Proving Temple's hypothesis for ¹Σ⁺, ³Σ⁺ and ³Π in Li₂H₂⁶⁺ (line, R = 2 bohr)

Two electrons move in the continuum around fixed nuclei: Li(1), Li(2), H(1) and H(2) lie on a line in that order, with spacing R, where R = 2. In atomic units Ĥ = h₁ + h₂ + 1/r₁₂, with h = −∇²/2 − 3/r_Li(1) − 3/r_Li(2) − 1/r_H(1) − 1/r_H(2). Energies omit the nuclear repulsion, 1/2 + 3/2 + 9/2 + 2·3/4 + 3/6 = 8.5. The point group is C∞v, of whose rotations about the z axis only multiples of 45° are used to sort the states. In each of the sectors ¹Σ⁺ (totally symmetric), ³Σ⁺ and ³Π (transforming like x), the levels are E₀ ≤ E₁ ≤ …, with each multiplet counted once. How much repulsion must a bound on E₁ keep for Temple's inequality to bound E₀?

Bounds are rounded outwards (lower ones and ρ down, upper ones up). Gaps and widths come from the printed numbers, and the gaps are rounded up.

For a normalized ψ of K symmetrized correlated Gaussians, λ = ⟨Ĥ⟩ is an upper bound and r = (Ĥ − λ)ψ is the residual. If λ < ρ ≤ E₁, then (Ĥ − E₀)(Ĥ − ρ) ≥ 0, which gives Temple's E₀ ≥ λ − ‖r‖²/(ρ − λ). Even with half its kinetic energy, h is certified to stay above −13.9. So with T the electrons' kinetic energy and any s > 0, Ĥ + c ≥ (T + s)/2 for c = 27.8 + s/2. Dividing the product by Ĥ + c discounts the residual's short wavelengths, and gives the weighted bound E₀ ≥ λ − μ(ρ + c)/(ρ − λ) for a certified μ ≥ 2⟨r|(T + s)⁻¹|r⟩. Both norms are rounded up far enough to cover the rounding of λ.

The states of h below −1.94 are counted by the eigenvalues above 1 of its Birman–Schwinger kernel. Expanding that in 1540 Sturmians, with a bound on the rest, shows that eigenvalue number 16 is at most 0.976, so there are only 15: 7×σ + 3×π + δ. Gaussian orbitals |i⟩ approximate those, and 5×σ + 2×π more, marked °, allow for correlation. Bounds on their residuals prove h ≥ Σ eᵢ|i⟩⟨i| − 1.94(1 − P), where P projects on all 24. These are the main ones used below, with their radius about the centre of charge, their mean inverse distance from each kind of centre (which shows where they sit) and their e:

orbital | √⟨r²⟩ | ⟨1/r_Li(1)⟩ | ⟨1/r_Li(2)⟩ | ⟨1/r_H(1)⟩ | ⟨1/r_H(2)⟩ | e
1σ | 0.749 | 0.65 | 2.82 | 0.48 | 0.24 | −6.784
2σ | 1.98 | 2.84 | 0.70 | 0.27 | 0.17 | −6.411
3σ | 1.59 | 0.72 | 0.85 | 0.63 | 0.27 | −3.440
1π | 1.68 | 0.60 | 0.78 | 0.37 | 0.22 | −3.230
4σ | 1.9 | 0.51 | 0.85 | 0.78 | 0.32 | −3.179
2π | 2.2 | 0.69 | 0.60 | 0.37 | 0.21 | −2.620
6σ | 3.0 | 0.53 | 0.48 | 0.51 | 0.47 | −2.407
3π | 2.8 | 0.35 | 0.48 | 0.49 | 0.31 | −2.013
8σ° | 1.8 | 0.60 | 1.21 | 0.49 | 0.28 | −1.699
4π° | 2.1 | 0.96 | 0.76 | 0.32 | 0.20 | −1.648
9σ° | 1.8 | 0.61 | 2.17 | 0.62 | 0.30 | −1.485

Without repulsion a configuration has its bare energy, the sum of its e. A state with an electron outside P is only known to lie above −6.784 − 1.94 = −8.724, a ceiling on every bound from these orbitals. Bazley's projection restores part of the repulsion: by Cauchy–Schwarz, 1/r₁₂ is at least the operator that is (Q r₁₂ Q)⁻¹ on a set Q of configurations and 0 elsewhere, so that replacement lowers every level. A bound is set either by an eigenvalue of the matrix inside Q or by something left outside. Q starts from the lowest two configurations. Each later step adds the lowest one outside if that holds the bound down, and otherwise the one that gains most at that step. The first few give a certificate: with their bare energies D on a diagonal and a rounded matrix M ≥ Q r₁₂ Q, completing squares in D + M⁻¹ − x leaves as many negative ones as there are eigenvalues below x. That is done with the exact M⁻¹ and shown rounded, without terms under 0.0005, and rounding M and x can leave it a little below the table's row for the same configurations. The conclusions use each table's last row, and not these short certificates. Each table also shows how far below λ the two bounds on E₀ fall with that ρ, rounded up.

¹Σ⁺ has 12·13/2 (σ⊗σ) + 5·6/2 (π⊗π) + 1·2/2 (δ⊗δ) = 94 configurations. With K = 256 (56 s), λ = −12.7032684, ‖r‖² = 0.434, s = 5, c = 30.3 and μ = 2.96×10⁻⁶.

added to Q | its bare energy | ρ set by | ρ | ρ − λ | Temple gap | weighted gap
nothing |  | 1σ 2σ | −13.195 | −0.4917316 | no bound | no bound
(1σ)² | −6.784 − 6.784 = −13.568 | (2σ)² | −12.822 | −0.1187316 | no bound | no bound
1σ 2σ | −6.784 − 6.411 = −13.195 | Q's matrix | −12.739 | −0.0357316 | no bound | no bound
(2σ)² | −6.411 − 6.411 = −12.822 | Q's matrix | −12.119 | 0.5842684 | 0.743 | 0.0000922
1σ 4σ | −6.784 − 3.179 = −9.963 | Q's matrix | −12.082 | 0.6212684 | 0.699 | 0.0000868
1σ 9σ° | −6.784 − 1.485 = −8.269 | Q's matrix | −12.047 | 0.6562684 | 0.662 | 0.0000824
1σ 6σ | −6.784 − 2.407 = −9.191 | Q's matrix | −12.028 | 0.6752684 | 0.643 | 0.0000801
all 94 |  | Q's matrix | −11.926 | 0.7772684 | 0.559 | 0.0000700

In this order it takes three configurations to lift ρ above λ. For the first three, with x = −12.121:

rows of M | rows of M⁻¹, to four decimals | diagonal of D + M⁻¹ − x
0.882  −0.391  0.164 | 1.2706  0.2622  −0.1108 | −0.1764
−0.391  1.721  −0.412 | 0.2622  0.7061  0.2737 | −0.3679
0.164  −0.412  0.906 | −0.1108  0.2737  1.2483 | 0.5473

The quadratic form is about 0.547(v₃ − 0.202v₁ + 0.500v₂)² − 0.505(v₂ − 0.629v₁)² + 0.0010v₁². Outside Q nothing is below 1σ 3σ at −10.224, so E₁ ≥ −12.121, against the table's −12.119.

³Σ⁺ has 12·11/2 (σ⊗σ) + 5·4/2 (π⊗π) = 76 configurations. With K = 256 (63 s), λ = −12.67227032, ‖r‖² = 0.396, s = 10, c = 32.8 and μ = 1.16×10⁻⁶.

added to Q | its bare energy | ρ set by | ρ | ρ − λ | Temple gap | weighted gap
nothing |  | 1σ 3σ | −10.224 | 2.44827032 | 0.162 | 0.00001070
1σ 2σ | −6.784 − 6.411 = −13.195 | 1σ 3σ | −10.224 | 2.44827032 | 0.162 | 0.00001070
1σ 3σ | −6.784 − 3.440 = −10.224 | 1σ 4σ | −9.963 | 2.70927032 | 0.147 | 0.00000978
1σ 4σ | −6.784 − 3.179 = −9.963 | 2σ 3σ | −9.851 | 2.82127032 | 0.141 | 0.00000944
2σ 3σ | −6.411 − 3.440 = −9.851 | Q's matrix | −9.628 | 3.04427032 | 0.131 | 0.00000883
1σ 8σ° | −6.784 − 1.699 = −8.483 | Q's matrix | −9.617 | 3.05527032 | 0.130 | 0.00000881
1σ 6σ | −6.784 − 2.407 = −9.191 | Q's matrix | −9.611 | 3.06127032 | 0.130 | 0.00000879
all 76 |  | Q's matrix | −9.589 | 3.08327032 | 0.129 | 0.00000874

Dropping the repulsion already gives ρ > λ. For the first three, with x = −9.624:

rows of M | rows of M⁻¹, to four decimals | diagonal of D + M⁻¹ − x
2.048  −0.092  −0.101 | 0.4910  0.0304  0.0282 | −3.0800
−0.092  1.641  −0.166 | 0.0304  0.6166  0.0543 | 0.0166
−0.101  −0.166  1.940 | 0.0282  0.0543  0.5216 | 0.1826

The quadratic form is about −3.080(v₁ − 0.010v₂ − 0.009v₃)² + 0.183(v₃ + 0.299v₂)² + 0.0006v₂². Outside Q nothing is below 2σ 3σ at −9.851, so E₁ ≥ −9.851.

³Π has 12·5 (σ⊗π) + 5·1 (π⊗δ) = 65 configurations. With K = 256 (96 s), λ = −9.36704, ‖r‖² = 0.470, s = 10, c = 32.8 and μ = 3.68×10⁻⁵. This ψ also reaches ³Φ, which Bazley's bound puts above −8.724.

added to Q | its bare energy | ρ set by | ρ | ρ − λ | Temple gap | weighted gap
nothing |  | 2σ 1π | −9.641 | −0.27396 | no bound | no bound
1σ 1π | −6.784 − 3.230 = −10.014 | Q's matrix | −9.427 | −0.05996 | no bound | no bound
2σ 1π | −6.411 − 3.230 = −9.641 | 1σ 2π | −9.404 | −0.03696 | no bound | no bound
1σ 2π | −6.784 − 2.620 = −9.404 | Q's matrix | −9.142 | 0.22504 | 2.09 | 0.00387
2σ 4π° | −6.411 − 1.648 = −8.059 | Q's matrix | −9.137 | 0.23004 | 2.05 | 0.00379
2σ 3π | −6.411 − 2.013 = −8.424 | Q's matrix | −9.132 | 0.23504 | 2.00 | 0.00371
2σ 2π | −6.411 − 2.620 = −9.031 | Q's matrix | −9.129 | 0.23804 | 1.98 | 0.00366
all 65 |  | Q's matrix | −9.116 | 0.25104 | 1.88 | 0.00348

In this order it takes three configurations to lift ρ above λ. For the first three, with x = −9.143:

rows of M | rows of M⁻¹, to four decimals | diagonal of D + M⁻¹ − x
1.704  −0.092  −0.257 | 0.6002  0.0345  0.0762 | −0.2708
−0.092  1.992  −0.178 | 0.0345  0.5078  0.0472 | 0.0098
−0.257  −0.178  2.105 | 0.0762  0.0472  0.4884 | 0.2274

The quadratic form is about −0.271(v₁ − 0.128v₂ − 0.281v₃)² + 0.249(v₃ + 0.229v₂)² + 0.0012v₂². Outside Q nothing is below 2σ 2π at −9.031, so E₁ ≥ −9.143, against the table's −9.142.

Below, E₀ is enclosed by λ and the smallest gap. Separate Ritz calculations bound E₁ from above. The width of E₀'s enclosure is given relative to the ionization energy (the ion's ground energy, from a separate trial function, less this level's upper bound: −6.778 + 12.703 = 5.925 for ¹Σ⁺, −6.778 + 12.672 = 5.894 for ³Σ⁺, −6.778 + 9.367 = 2.589 for ³Π).

sector | leading configurations of E₀ → E₁ (uncertified) | E₀ | width | E₁ | E₁ − E₀
¹Σ⁺ | 1σ 2σ (69%) → (1σ)² (73%) | [−12.7033384, −12.7032684] | 0.0012% | [−11.926, −11.761] | [0.777, 0.943]
³Σ⁺ | 1σ 2σ (over 99%) → 1σ 3σ (71%) | [−12.67227906, −12.67227032] | 0.00015% | [−9.589, −9.569] | [3.083, 3.104]
³Π | 1σ 1π (93%) → 2σ 1π (89%) | [−9.37052, −9.36704] | 0.13% | [−9.116, −9.099] | [0.251, 0.272]

The second Ritz value of ψ's Gaussians, −9.510 in ³Σ⁺ and −9.096 in ³Π, is above E₁ and would be a false ρ. The lowest triplet is ³Σ⁺, as the same methods give ³Π ≥ −9.37052 and at least −8.724 in every other sector.